Seven bosons on Haldane's sphere at 2l = 12 with Gaussian repulsion

N = 7 bosons share the 13 orbitals of one Landau level on a sphere, a finite shell with l = 6. That is the value 2l = 2 N − 2 of Laughlin's ν = 1/2 state. With n_m the number of pairs of angular momentum 2l − m (m even), and Haldane's pseudopotentials V_m as coefficients,
H = 0.709 n₀ + 0.374 n₂ + 0.212 n₄ + 0.131 n₆ + 0.09 n₈ + 0.07 n₁₀ + 0.063 n₁₂.
These are the rounded values for exp(−r²/8) in the n = 0 Landau level, with r the chord in magnetic lengths ℓ and radius √6. There is no neutralizing background. Bound the ground-state energy E.

Bounds are rounded outwards (lower ones down, upper ones up), and the certificate's constant down. Gaps come from the printed numbers.

The 7 numbers n_m ≥ 0 sum to 21. Spread evenly over the pair states they give 7.410, the mean energy of all 50,388 states. The occupations 2000003000002 of the L_z orbitals give E ≤ 6.002. An unrestricted condensate (0.2 s) gives E ≤ 6.654. The best vector in 1,656 occupation states (40 ms) gives E ≤ 4.960. Gaps to the best upper bound are given as shares of the 2.450 gained below that mean.

Minimizing ⟨H⟩ over mean n_m, under conditions that every state obeys, bounds E from below. The rank-k density multipole has the square G_k = 7 + 2 Σ R_k(m) n_m ≥ 0, where the 6j symbol in R_k(m) = 13(−1)^m{6 6 12−m; 6 6 k} makes it a polynomial in x = (12 − m)(13 − m)/84 − 1: R₁ = x, R₂ = (84 x² + x − 28)/55.
With G₁ alone, the minimum 4.338 has n₄ = 19.6 and n₆ = 1.4, where R₁ ≈ −0.143, −0.500 and G₁ = 0. Dually, with rounded multipliers, every V_m ≥ 0.2444 + 0.2268 R₁, and Σ R_k n_m ≥ −3.5, so E ≥ 21·0.2444 − 3.5·0.2268 ≥ 4.338.
With G₁ and G₂ alone, the minimum 4.892 has n₂ ≈ 6.33, n₄ ≈ 10.75 and n₁₂ = 259/66, where R₂ ≈ −0.357, −0.481, 1.000 and G₁ = G₂ = 0. Dually, again with rounded multipliers, every V_m ≥ 0.3038 + 0.3330 R₁ + 0.0921 R₂, so E ≥ 21·0.3038 − 3.5·0.4251 ≥ 4.891.
With G₁, …, G₃ alone, the minimum 4.908 has n₂ ≈ 6.93, n₄ ≈ 9.25, n₈ = 12/13 and n₁₀ ≈ 3.90, where R₃ ≈ −0.429, 0.188, 0.062, −0.597 and G₁ = G₂ = G₃ = 0.
Each row gives the bound, and the multipole that its minimum violates most, both from unrounded n_m.
conditions | E ≥ | gap | worst multipole | time
G_k, k ≤ 1 | 4.338 | 25% | G₂ = −12 | <1 ms
G_k, k ≤ 2 | 4.892 | 2.8% | G₃ = −2.2 | <1 ms
G_k, k ≤ 3 | 4.908 | 2.1% | all ≥ 0 | <1 ms
Onsager's choice, subtracting the potential's own multipole expansion, gives 4.876 (gap 3.4%).

A rounded certificate for the full linear program subtracts
0.1743 G₁ + 0.0568 G₂ + 0.0079 G₃
from H, leaving the constant −1.67300 and pair energies ≥ 0.31329. So E ≥ 21·0.31329 − 1.67300 ≥ 4.906. The best trial state's excess of 0.054 over that sits, by unrounded values, in G₂ (54%) and G₃ (40%), with the other 6% in smaller terms. The unrounded certificate, which isn't printed, proves the stronger 4.908.

In all, 4.908 ≤ E ≤ 4.960, with the lower bound from the unrounded certificate.

The mean n_m at each optimum, and the structure factor from all the unrounded n_m (uncertified):
m | x | spread evenly | linear program | best trial
0 | 0.86 | 5.77 | 0 | 0.01
2 | 0.31 | 4.85 | 6.93 | 8.46
4 | −0.14 | 3.92 | 9.25 | 4.52
6 | −0.50 | 3.00 | 0 | 3.57
8 | −0.76 | 2.08 | 0.92 | 2.68
10 | −0.93 | 1.15 | 3.90 | 1.47
12 | −1.00 | 0.23 | 0 | 0.29
G_k/7 for k = 1, …, 12, linear program: 0, 0, 0, 2.17, 1.19, 0.71, 2.12, 1.80, 2.35, 0.94, 1.20, 1.76.
Best trial: 0.00, 0.07, 0.39, 1.05, 1.61, 1.75, 1.70, 1.60, 1.51, 1.50, 1.53, 1.54.

Adding ⟨H⟩ ≤ 4.96 and extremizing each quantity proves that every ground state has ⟨n₀⟩ ≤ 1.04, 3.23 ≤ ⟨n₂⟩ ≤ 9.52, 0.94 ≤ ⟨G₆⟩ ≤ 24.91 and G₁ ≤ 0.297. As L(L + 1) = 42 G₁, its angular momentum is L ≤ 3, out of a possible 42.